Two bosons in a one-dimensional trap with a point barrier

Two identical bosons A of mass 1 move on a continuous line, each in a harmonic trap with ħ = ω = 1, at whose centre sits a fixed point barrier B. Pairs repel by gδ(x − x′), with g(AA) = 0.5 and g(AB) = 3. E is the second level of even parity.

Bounds are rounded outwards (lower ones down, upper ones up). Gaps come from the printed numbers.

In mass-scaled coordinates this is a plane oscillator, where a pair of reduced mass μ makes a δ line of strength γ = g√μ: 0.5√(1/2) = 0.35355 for AA and 3√1 = 3.0000 for AB. Each ordering fills a wedge of angle φ, with cos²φ = (1/2) × 1/1² = 1/2 (45.00°) for AAB and φ = 90° for ABA. Free levels are 1, 3, 3, 5, 5, 5, 7, 7, …, and hard cores on all three pairs give 1 + 180°/45.00° in AAB, so 3 ≤ E ≤ 5.

In the free states with (2, 0) and (0, 2) quanta along and across AA, √π V = 0.35355 × [[1, 0], [0, 1/2]] + 2 × 3.0000 × [[3/8, 3/8], [3/8, 3/8]] ≈ [[2.604, 2.250], [2.250, 2.427]], with eigenvalues 0.264 and 4.767, so first order estimates 3 + 0.264/√π = 3.149.

Weinstein weakens each line by letting it act on only n Hermite modes. With G their free resolvent, each negative eigenvalue of 1/γ + G(ε) is a level lifted above ε. Take ε = 3.04 and the mode exp(−x²/2), which leaves 2.54 for the motion across. On one line G = Γ(−1.02)/2Γ(−0.52) = −6.9893. Between lines √π G = Σⱼ C(2j, j) 4⁻ʲ cos²ʲφ/(2j + 1 − ε):
AA and AB: −1/2.04 − (1/4)/0.04 + (3/32)/1.96 + (5/128)/3.96 + (35/2048)/5.96 + …, so the whole series gives G = −3.7677
AB and the other AB: −1/2.04, so G = −0.2766.
On AA and the normalized sum of the AB modes (whose coupling to AA gains √2), 1/γ + G = [[2.8284 − 6.9893, −5.3283], [−5.3283, 0.3333 − 6.9893 − 0.2766]], with eigenvalues −11.1 and −0.041. Of three free levels under 3.04, one can stay, so E ≥ 3.04. At 3.09, [[−0.232, −2.547], [−2.547, −2.997]] lifts one of three, too few.

Rayleigh–Ritz with polynomials in each wedge's polar coordinates gives upper bounds. Gaps are relative to the shift from 3, about 0.159.
n | trial functions | lower | upper | gap | time
1 | 6 | 3.04 | 3.73 | 434% | 80 ms
2 | 15 | 3.1584 | 3.1608 | 1.5% | 90 ms
4 | 45 | 3.15926 | 3.15946 | 0.13% | 0.11 s
8 | 91 | 3.159402 | 3.159453 | 0.032% | 0.15 s
16 | 191 | 3.159436 | 3.159453 | 0.011% | 0.31 s
32 | 305 | 3.1594472 | 3.1594522 | 0.0031% | 0.75 s
So 3.1594472 ≤ E ≤ 3.1594522. Eight modes give 3.000 without AA (whose trial ⟨V⟩ is 0.164) and 3.097 without AB (whose trial ⟨V⟩ is 0.023).

The same methods enclose the other low levels of this symmetry.
level | free | bounds (lower at n = 8) | all cores hard
lowest | 1 | [2.4837, 2.4852] | 1 + 180°/90.00° ≈ 3.000 in ABA
third | 3 | [4.3523, 4.3566] | 3 + 180°/90.00° ≈ 5.000 in ABA
fourth | 5 | [5.139238, 5.139335] | 3 + 180°/45.00° ≈ 7.000 in AAB
fifth | 5 | [6.2089, 6.2102] | 5 + 180°/90.00° ≈ 7.000 in ABA
sixth | 5 | [6.2586, 6.2658] | 1 + 540°/90.00° ≈ 7.000 in ABA

Scaling all couplings:
g(AA), g(AB) | lower at n = 16 | upper
0.05, 0.3 | 3.0147602 | 3.0147603
0.25, 1.5 | 3.0744620 | 3.0744638
1, 6 | 3.366993 | 3.367053
5, 30 | 4.2918476 | 4.2918554